A copper complex with 12 nuclei, in a field

An electron spin 1/2 has H = 1000 Sᶻ + Σ A S·I (model values, MHz) with 4 × ³⁵Cl (I = 3/2, A = 50), 1 × ³⁵Cl (I = 3/2, A = 40), 2 × ¹H (I = 1/2, A = 20), 4 × ¹⁴N (I = 1, A = −10) and 1 × ⁶³Cu (I = 3/2, A = −60). Bound the lowest energy E at M = Sᶻ + Σ Iᶻ = −11/2, −1/2 and 21/2.

Bounds are rounded outwards (lower ones down, upper ones up), and the pieces' minima and the coefficients in Hψ/ψ are rounded down. Gains and percentages come from the printed bounds.

A star of bonds has no sign problem, so by Perron–Frobenius each group's total spin K is maximal in the lowest state, K = (6, 3/2, 1, 4, 3/2). Give each a piece A S·K + βSᶻ − μm, with m = Sᶻ + Kᶻ. These sum to H − μM if Σβ = 1000 + 4μ, and then E ≥ μM + the sum of their minima. Their lower Breit–Rabi levels are −A/4 − μm − ½√(A²(K+½)² + 2Aβm + β²), or AK/2 ± β/2 − μm in the stretched states m = ±(K+½). With μ = 0, β = (573, 300, 127, 0, 0) gives E ≥ −445.254 − 183.494 − 74.945 − 20.000 − 45.000 = −768.693 at every M.

Barta's bound is E ≥ min Hψ/ψ for any ψ > 0, with the off-diagonal elements made negative. View a group as 2K qubits with n up, and take ψ = Π zⁿ. To the diagonal energy, flip-flops add −Σ|A|z(2K − n)/2 with the electron up, and −Σ|A|n/(2z) with it down.

M = −11/2. The basis state Sᶻ = −1/2, Kᶻ = (3, −3/2, −1, −4, −3/2) gives E ≤ −(1000 + 50×3 − 40×3/2 − 20×1 + 10×4 + 60×3/2)/2 = −600. With μ = −22 the minima are:
  A = 50, β = 796.4, at m = 1/2: −12.5 + 11 − ½√(325² + 39820 + 796.4²) ≥ −443.003
  A = 40, β = 215.6, at m = −1: −10 − 22 − ½√(80² − 17248 + 215.6²) ≥ −126.387
  A = 20, β = 14.7, at m = −3/2 (stretched): 10 − 7.35 − 33 ≥ −30.350
  A = −10, β = −54.6, at m = −7/2: 2.5 − 77 − ½√(45² − 3822 + 54.6²) ≥ −91.706
  A = −60, β = −60.1, at m = −1: 15 − 22 − ½√(120² − 7212 + 60.1²) ≥ −58.962
So E ≥ −443.003 − 126.387 − 30.350 − 91.706 − 58.962 + 121 = −629.408. With z = (2.8, 1.4, 0.42, 0.13, 0.85), Hψ/ψ is at least:
  electron up, Σn = 8: −639.1 + 95n₁ + 48n₂ + 14.2n₃ − 4.35n₄ − 4.5n₅, least at (0, 0, 0, 5, 3): −674.35
  electron down, Σn = 9: −375 − 33.929n₁ − 34.286n₂ − 33.81n₃ − 33.462n₄ − 5.295n₅, least at (6, 3, 0, 0, 0): −681.432
So E ≥ −681.432 by Barta. Diagonalizing 527 states certifies [−625.615, −625.614], with ⟨Kᶻ⟩ ≈ (2.02, −0.61, −0.97, −3.99, −1.47).

M = −1/2. The basis state Sᶻ = −1/2, Kᶻ = (6, 1/2, −1, −4, −3/2) gives E ≤ −(1000 + 50×6 + 40×1/2 − 20×1 + 10×4 + 60×3/2)/2 = −715. With μ = −18.1 the minima are:
  A = 50, β = 713, at m = 9/2: −12.5 + 81.45 − ½√(325² + 320850 + 713²) ≥ −414.487
  A = 40, β = 289, at m = 1: −10 + 18.1 − ½√(80² + 23120 + 289²) ≥ −160.008
  A = 20, β = 27, at m = −3/2 (stretched): 10 − 13.5 − 27.15 ≥ −30.650
  A = −10, β = −49.4, at m = −9/2 (stretched): −20 + 24.7 − 81.45 ≥ −76.750
  A = −60, β = −52, at m = −1: 15 − 18.1 − ½√(120² − 6240 + 52²) ≥ −55.216
So E ≥ −414.487 − 160.008 − 30.650 − 76.750 − 55.216 + 9.05 = −728.061. With z = (3.1, 2.6, 1, 1, 1), Hψ/ψ is at least:
  electron up, Σn = 13: −861 + 102.5n₁ + 72n₂ + 20n₃, least at (0, 0, 2, 8, 3): −821
  electron down, Σn = 14: −375 − 33.065n₁ − 27.693n₂ − 20n₃, least at (12, 2, 0, 0, 0): −827.166
So E ≥ −827.166 by Barta. Diagonalizing 838 states certifies [−723.853, −723.852], with ⟨Kᶻ⟩ ≈ (5.53, 0.93, −0.98, −4.00, −1.49).

M = 21/2. The basis state Sᶻ = −1/2, Kᶻ = (6, 3/2, 1, 4, −3/2) gives E ≤ −(1000 + 50×6 + 40×3/2 + 20×1 − 10×4 + 60×3/2)/2 = −715. With μ = 6 the minima are:
  A = 50, β = 469, at m = 11/2: −12.5 − 33 − ½√(325² + 257950 + 469²) ≥ −427.448
  A = 40, β = 259, at m = 1: −10 − 6 − ½√(80² + 20720 + 259²) ≥ −169.461
  A = 20, β = 110, at m = 1/2: −5 − 3 − ½√(30² + 2200 + 110²) ≥ −69.645
  A = −10, β = 157, at m = 7/2: 2.5 − 21 − ½√(45² − 10990 + 157²) ≥ −81.118
  A = −60, β = 29, at m = −2 (stretched): −45 − 14.5 + 12 ≥ −47.500
So E ≥ −427.448 − 169.461 − 69.645 − 81.118 − 47.500 + 63 = −732.172. With z = (12.69, 16.11, 33.21, 69.43, 1.197), Hψ/ψ is at least:
  electron up, Σn = 24: −7947.73 + 342.25n₁ + 342.2n₂ + 342.1n₃ + 342.15n₄ + 5.91n₅, least at (8, 3, 2, 8, 3): −744
  electron down, Σn = 25: −375 − 26.971n₁ − 21.242n₂ − 10.302n₃ + 4.927n₄ + 4.937n₅, least at (12, 3, 2, 8, 0): −743.566
So E ≥ −744 by Barta. Diagonalizing 97 states certifies [−721.7161, −721.7160], with ⟨Kᶻ⟩ ≈ (5.99, 1.50, 1.00, 4.00, −1.49).

Each bound's distance from the upper end of E's enclosure, relative to that end's gain below the basis state. The last two bounds optimize a log ψ that is quadratic in the n's:
M | gain | pieces | Barta | quadratic, lower | quadratic, upper
−11/2 | 25.614 | 15% | 218% | −625.83 (0.84%) | −625.613 (<0.01%)
−1/2 | 8.852 | 48% | 1167% | −725.70 (21%) | −723.840 (0.14%)
21/2 | 6.716 | 156% | 332% | −721.7168 (0.012%) | −721.7159 (<0.01%)